A lower bound from overlapping impurity models for a 12-site piece of the triangular lattice in the Hubbard model

The sites, with one orbital each, lie on a triangular grid:

   1
 2   3       4   5
   6   7   8   9
10  11
  12

The 19 nearest-neighbour bonds are 1–2–3, 4–5, 6–7–8–9, 10–11–12, 1–3, 2–6, 3–6, 3–7, 4–8, 4–9, 5–9, 6–10, 6–11, 7–11 and 10–12. The Hamiltonian is H = −t Σ hᵢⱼ + U Σ nᵢ↑nᵢ↓, where hᵢⱼ = Σσ (c†ᵢσ cⱼσ + h.c.) hops along a bond. Here t = 1 and U = 6, so energies are in units of t.

We bound E₀, the lowest energy of this finite lattice model with 12 electrons, by writing H as small impurity models plus free electrons.

Bounds are rounded outwards (lower ones down, upper ones up). Gaps and their percentages come from the printed numbers.

The one-electron levels are −3.579, −2.593, −2, −0.821, 0, 0.433, 1 (three times), 1.410, 2 and 2.150, so 12 free electrons close a shell below a gap of 0.567. The best determinant found, which breaks spin symmetry with |n↑ − n↓| up to 0.94, gives −4.514 and a Lanczos vector of spin 0 over 853,776 determinants gives E₀ ≤ −5.801. The difference, 1.287, serves as the correlation energy.

Let P be the spin-summed density matrix of free electrons at a temperature τ. For τ = 2, the best of seven tried for single sites, the chemical potential is 0.07 and the occupations, each rounded from its full value, are 1.72, 1.58, 1.48, 1.22, 1.02, 0.91, 0.77 (×3), 0.68, 0.55 and 0.52. In P, site i is tied to just one other orbital, its bath fᵢ ∝ Σ Pᵢⱼcⱼ over j ≠ i. Since 6n↑n↓ = 3(n − 1)² + 3(n − 1), we take from H, for each site, the two-orbital piece 3(nᵢ − 1)² − vΣσ(c†ᵢσfᵢσ + h.c.) + a(nᵢ − 1) + b(Σσ f†ᵢσfᵢσ − 1), with fᵢ normalized. What remains has no interaction, and the lowest energies of all the parts add up to a lower bound, although the fᵢ overlap. A piece's lowest energy is taken over all electron numbers. Below, fᵢ is row i of 100P, rounded and without its smallest entries, for the first of the equivalent sites; v, a and b are tuned; and the slack is the piece's mean in the symmetry-averaged trial state less its bound.

sites | fᵢ ∝ | v | a | b | energy ≥ | slack
1, 12 | 23c₂ + 22c₃ | 0.64 | −0.36 | −0.34 | −0.4720 | 0.141
2, 10 | 23c₁ + 22c₃ + 21c₆ − 2c₇ − 2c₁₁ | 0.66 | −0.26 | −0.36 | −0.4985 | 0.126
3, 11 | 22c₁ + 22c₂ + 21c₆ + 21c₇ − 2c₁₀ − 2c₁₁ | 0.7 | −0.17 | −0.32 | −0.5527 | 0.199
4, 9 | 23c₅ + 23c₉ + 22c₈ | 0.66 | −0.2 | −0.35 | −0.4990 | 0.105
5 | 23c₄ + 23c₉ | 0.58 | −0.46 | −0.28 | −0.3973 | 0.118
6 | 21c₂ + 21c₃ + 21c₇ + 21c₁₀ + 21c₁₁ | 0.81 | −0.31 | −0.51 | −0.7096 | 0.203
7 | 22c₈ + 21c₃ + 21c₆ + 21c₁₁ − 2c₂ − 2c₁₀ | 0.82 | −0.35 | −0.3 | −0.7227 | 0.244
8 | 22c₄ + 22c₇ + 22c₉ | 0.66 | −0.5 | −0.35 | −0.4990 | 0.173

The 12 pieces add up to at least −6.373. H's one-body matrix less theirs has eigenvalues e = 0.248, 0.384, 0.457, 0.467, 0.547, 0.556 (twice), 0.566, 0.627, 0.880, 1.207 and 1.284, and the remainder is Σ e(n − 1) over those orbitals. With 12 electrons Σ e(n − 1) is at least −2.461, so E₀ ≥ −2.461 − 6.373 = −8.834. The 12 pieces' slacks add up to 1.880, which is 62% of the 3.033 between this and the upper bound. The pieces take so much hopping that the gap at the Fermi level shrinks from 0.567 to almost nothing in the remainder.

With P unrounded, τ sets how far the baths reach. A piece can also be a bond with its baths (orthogonalized to it and each other), any one-body terms and tuned shares of U. Each bound is found and verified in about 0.2 s for sites and 1.2 s for bonds, and gaps are shares of the correlation energy.

τ | neighbours' share of Σ Pᵢⱼ², i ≠ j | E₀ ≥ from 12 sites | gap | E₀ ≥ from 19 bonds | gap
0.1 | 75% | −10.918 | 398% | −7.738 | 151%
0.2 | 81% | −10.094 | 334% | −7.699 | 147%
0.3 | 85% | −9.575 | 293% | −7.663 | 145%
0.5 | 91% | −9.052 | 253% | −7.552 | 136%
0.7 | 95% | −8.814 | 234% | −7.415 | 125%
1 | 98% | −8.597 | 217% | −7.255 | 113%
2 | 99.7% | −8.597 | 217% | −7.085 | 100%

Without baths, the bounds and gaps are −16.364 (821%) for sites, −14.311 (661%) for bonds, −9.759 (308%) for triples and −7.534 (135%) for connected sets of four. At best, −7.085 ≤ E₀ ≤ −5.801. At other U, the best of those temperatures give:

U | best determinant | E₀ ≤ | τ | E₀ ≥ from sites | gap | τ | E₀ ≥ from bonds | gap
0.5 | −15.5375 | −15.5810 | 0.1 | −15.7215 | 323% | 0.1 | −15.6222 | 95%
1 | −13.967 | −14.144 | 0.2 | −14.672 | 298% | 0.1 | −14.272 | 72%
2 | −10.881 | −11.579 | 1 | −12.904 | 190% | 0.1 | −12.068 | 70%
4 | −6.534 | −7.888 | 1 | −10.286 | 177% | 2 | −9.130 | 92%
8 | −3.443 | −4.610 | 2 | −7.319 | 232% | 2 | −5.731 | 96%